Boundary terms in a cluster bound for the extended Hubbard model of poly(2,5-thienylene oxide)

An infinite chain of C4H2OS units is modelled by one π orbital on each of the sites A, B, C, D (carbon); E (sulfur); F (two-coordinate oxygen). Each cell's bonds, with the far end's cell offset in brackets, are of four types:
  α: A–B, C–D, with t = 2.6
  β: B–C, with t = 2.2
  γ: D–F, F–A(1), with t = 1.8
  δ: A–E, D–E, with t = 1.7
Coordination numbers are 3 for A and D, and 2 for B, C, E and F.

  H = Σ_bonds [−t T_ij + V q_i q_j] + Σ_sites [(U/2) q_i² + ε q_i],

with T_ij = Σ_σ (c†_iσ c_jσ + h.c.) and q_i = n_i − Z_i. Here V = 1 and U = 5; ε = 0, Z = 1 on A, B, C and D; ε = 0, Z = 2 on E; ε = −2, Z = 2 on F. Energies are in eV. There are n = 4/3 electrons per site, or 8 per cell, and e is the ground-state energy per site.

Take the clusters I = B0 C0 D0 F0 and II = A0 B0 C0 E0, with sites numbered 1 to 4 in that order. Sites are named by position, so B1 is site B of cell 1. Which equalities between the means of equivalent operators raise their lower bound on e most, starting from equal weights?

Bounds are rounded outwards (lower ones down, upper ones up). Gaps and percentages come from the printed numbers.

Averaging a ground state over the lattice's symmetries keeps its energy and gives equivalent terms equal means. The equivalent sites are A ~ D and B ~ C. So if a cluster operator h has the same total coefficient, for each type of term, as one cell of H − μ Σ q_i, then 6e = ⟨h⟩, which is at least the lowest level λ of h over all sectors of particle number and Sᶻ. Each bound has its own best μ, and a cluster's means refer to a mixture of the lowest states of h with the right density. Cluster I has the bonds α 23, β 12, γ 34. Cluster II has the bonds α 12, β 23, δ 14. Equal weights on all their symmetric copies give
  h on I = −2.6 T_23 − 1.1 T_12 − 3.6 T_34 + 2.5(q_3² + q_4²) + 1.25(q_1² + q_2²) + q_2 q_3 + 0.5 q_1 q_2 + 2 q_3 q_4 − 2 q_4 − μ[(q_3 + q_4) + 0.5(q_1 + q_2)],
  h on II = −2.6 T_12 − 1.1 T_23 − 3.4 T_14 + 2.5(q_1² + q_4²) + 1.25(q_2² + q_3²) + q_1 q_2 + 0.5 q_2 q_3 + 2 q_1 q_4 − μ[(q_1 + q_4) + 0.5(q_2 + q_3)],
and, adding the two λ, e ≥ −2.0208 at μ ≈ 2.36. The largest sector has 36 states. Some of the means that should agree are (uncertified)
  q_1² in I 0.288, q_2² in I 0.406, q_2² in II 0.413, q_3² in II 0.119;
  T_23 in I 1.657, T_12 in II 1.587;
  q_2 q_3 in I −0.273, q_1 q_2 in II −0.256;
  T_12 in I 0.704, T_23 in II 0.738;
  q_1 q_2 in I −0.050, q_2 q_3 in II −0.070;
  q_1 in I 0.241, q_2 in I 0.087, q_2 in II 0.117, q_3 in II 0.064.

Upper bounds come from trial states. Uncorrelated sites, filled at random so as to minimize just the on-site terms, have energy 0. A Hartree–Fock state with no appreciable local spins and about equal densities on equivalent sites gives e ≤ −1.6093. Matrix-product states of bond dimension 16 and 40 give e ≤ −1.6968 and −1.6971. A gap is the distance from a lower bound to −1.6971, relative to the energy 1.6971 gained over the uncorrelated sites.

If operators O₁ and O₂ are equivalent in the lattice, a multiple of O₁ − O₂ may be added to h, and the best one forces ⟨O₁⟩ = ⟨O₂⟩. We write S_i for the spin at i, X_ij = Σ_σ (c†_iσ c_jσ + h.c.)(n_i,−σ − ½), Y_ij = Σ_σ (c†_iσ c_jσ + h.c.)(n_i,−σ − n_j,−σ)² and S_ij = ½ c†_i σ c_j + h.c. (σ being the Pauli matrices). For the five types of operator whose means disagree most, among simple ones on up to three orbitals, imposing just the most violated relation gives
  T_34 in II − T_24 in II, with mean 0.617: e ≥ −1.9765;
  Y_34 in II − Y_24 in II, with mean 0.442: e ≥ −1.9365;
  q_1 T_23 in I − q_3 T_12 in II, with mean 0.338: e ≥ −2.0190;
  q_1² T_23 in I − q_3² T_12 in II, with mean 0.333: e ≥ −2.0190;
  q_2² in II − q_3² in II, with mean 0.294: e ≥ −2.0117.
Each step below makes such trials and keeps the best, reoptimizing all coefficients. An arrow is a translation, and ~ another symmetry.
step | O₁ | O₂ | their sites | ⟨O₁⟩, ⟨O₂⟩ before | both after | lower bound | its rise as a share of the starting gap
1 | Y_34 in II | Y_24 in II | C0 E0 ~ B0 E0 | 0.054, −0.388 | −0.185 | −1.9365 | 26%
2 | q_1 T_23 in I | q_3 T_12 in II | B0 C0 D0 ~ C0 A0 B0 | 0.789, 0.011 | 0.357 | −1.9314 | 1.6%
3 | q_2² in II | q_1² in I | B0 → B0 | 0.421, 0.258 | 0.368 | −1.9160 | 4.8%
4 | q_3 in II | q_2 in II | C0 ~ B0 | 0.306, 0.067 | 0.194 | −1.8950 | 6.5%
5 | T_34 in II | T_24 in II | C0 E0 ~ B0 E0 | −0.254, −0.535 | −0.347 | −1.8849 | 3.1%
6 | X_32 in I | X_12 in II | D0 C0 ~ A0 B0 | 0.092, −0.030 | 0.033 | −1.8815 | 1.1%
7 | T_23 in I | T_12 in II | C0 D0 ~ A0 B0 | 1.590, 1.396 | 1.498 | −1.8759 | 1.7%
8 | S_1·S_2 in I | S_2·S_3 in II | B0 C0 → B0 C0 | −0.115, −0.181 | −0.141 | −1.8717 | 1.3%
9 | X_31 in I | X_13 in II | D0 B0 ~ A0 C0 | 0.047, −0.016 | 0.012 | −1.8690 | 0.8%
10 | q_1 in I | q_2 in I | B0 ~ C0 | 0.173, 0.116 | 0.146 | −1.8681 | 0.3%
11 | S_3·S_24 in II | S_2·S_34 in II | C0 B0 E0 ~ B0 C0 E0 | 0.091, 0.053 | 0.069 | −1.8665 | 0.5%
12 | q_2² in I | q_3² in II | C0 → C0 | 0.398, 0.334 | 0.387 | −1.8650 | 0.5%
13 | q_3 q_4² in II | q_2 q_4² in II | C0 E0 ~ B0 E0 | 0.068, 0.032 | 0.048 | −1.8627 | 0.7%
14 | X_23 in I | X_21 in II | C0 D0 ~ B0 A0 | 0.163, 0.125 | 0.147 | −1.8610 | 0.5%
15 | X_13 in I | X_31 in II | B0 D0 ~ C0 A0 | 0.072, −0.001 | 0.028 | −1.8590 | 0.6%

Steps 1, 2, 5, 6, 8, 9, 11, 13, 14 and 15 bring in operators that h did not contain. Rounded to three decimals, the final certificate, at μ = 2.627, adds to h
  1.124(Y_34 in II − Y_24 in II) + 0.346(q_1 T_23 in I − q_3 T_12 in II) + 1.084(q_2² in II − q_1² in I) + 0.455(q_3 in II − q_2 in II) + 0.858(T_34 in II − T_24 in II) + 0.86(X_32 in I − X_12 in II) + 0.278(T_23 in I − T_12 in II) + 0.315(S_1·S_2 in I − S_2·S_3 in II) + 0.448(X_31 in I − X_13 in II) + 0.661(q_1 in I − q_2 in I) + 0.882(S_3·S_24 in II − S_2·S_34 in II) + 0.372(q_2² in I − q_3² in II) + 0.963(q_3 q_4² in II − q_2 q_4² in II) + 0.75(X_23 in I − X_21 in II) + 0.331(X_13 in I − X_31 in II).
With 0, 1, 2, … electrons the lowest levels are about 34.30, 17.74, 4.56, −1.51, −5.356, −5.356, −5.355, −2.82, 0.53 on I; 31.72, 16.51, 3.30, −1.90, −5.798, −5.799, −5.798, −3.92, 1.96 on II. The proved minima give e ≥ [−5.3558 − 5.7989]/6 ≥ −1.8592. A separate certificate, not shown, has less rounded coefficients, and its own minima over all particle numbers give −1.8590.

Optimizing the weights of H's terms imposes 12 relations and gives −1.9428. Whole families, with P_ij = c†_i↑ c†_i↓ c_j↓ c_j↑ + h.c. and R_kij = c†_k↑ c†_k↓ (c_i↓ c_j↑ + c_j↓ c_i↑) + h.c., add to that:
family | more relations | lower bound | share of that gap closed
+ T_ij | 2 | −1.8771 | 27%
+ Y_ij | 4 | −1.8807 | 25%
+ X_ij | 9 | −1.8955 | 19%
+ S_i·S_j | 4 | −1.9075 | 14%
+ q_k² T_ij | 4 | −1.9127 | 12%
+ q_k T_ij | 4 | −1.9175 | 10%
+ S_k·S_ij | 4 | −1.9246 | 7.4%
+ R_kij | 4 | −1.9293 | 5.5%
+ P_ij | 4 | −1.9323 | 4.3%
+ q_k² S_i·S_j | 4 | −1.9339 | 3.6%
+ q_i q_j² | 9 | −1.9395 | 1.3%
+ q_k S_i·S_j | 4 | −1.9403 | 1.0%
+ q_i q_j | 2 | −1.9408 | 0.8%
+ q_i² q_j² | 4 | −1.9423 | 0.2%
+ the families on up to two orbitals together | 38 | −1.8473 | 39%
+ the families on up to three orbitals together | 63 | −1.8452 | 40%
The first eight families' largest mismatches at the optimized weights are T_34 in II −0.080 against T_24 in II −0.698; Y_34 in II 0.029 against Y_24 in II −0.319; X_43 in II −0.035 against X_42 in II −0.276; S_3·S_4 in II 0.015 against S_2·S_4 in II −0.071; q_2² T_34 in II 0.008 against q_3² T_24 in II −0.234; q_2 T_34 in II 0.108 against q_3 T_24 in II −0.106; S_2·S_34 in II 0.122 against S_3·S_24 in II 0.006; R_324 in II −0.002 against R_234 in II −0.110.
The family q_k q_i q_j, with one relation, gains next to nothing alone and has no row. The last row took 0.6 s from a warm start, and the 15 chosen relations reach 92% of its gain over their starting point.

The gap 0.1481 of the best bound splits among the terms of H by the difference of their uncertified means:
term | coefficient per site | mean in the bound | in the best trial state | part of the gap
q_i² on A and D | 5/6 | 0.3865 | 0.3825 | −0.0033
q_i² on B and C | 5/6 | 0.3931 | 0.3876 | −0.0046
q_i² on E | 5/12 | 0.2695 | 0.2397 | −0.0124
q_i² on F | 5/12 | 0.1629 | 0.0976 | −0.0272
q_i on F | −1/3 | −0.1564 | −0.0951 | −0.0204
T_ij on α bonds | −13/15 | 1.5244 | 1.5748 | −0.0437
q_i q_j on α bonds | 1/3 | −0.2193 | −0.2369 | −0.0059
T_ij on β bonds | −11/30 | 0.9719 | 0.9128 | 0.0217
q_i q_j on β bonds | 1/6 | −0.0996 | −0.0972 | 0.0004
T_ij on γ bonds | −0.6 | 0.7506 | 0.4274 | 0.1939
q_i q_j on γ bonds | 1/3 | −0.0974 | −0.0343 | 0.0210
T_ij on δ bonds | −17/30 | 0.7748 | 0.7397 | 0.0199
q_i q_j on δ bonds | 1/3 | −0.1140 | −0.0884 | 0.0085
These approximate parts add up to 0.1479.

Result: −1.8452 ≤ e ≤ −1.6971 eV, a gap of 8.7%. The lower bound comes from adding the families on up to three orbitals together, by a separate certificate that is not shown. The best mean-field energy found, −1.6093, is too high by 0.0878 to 0.2359.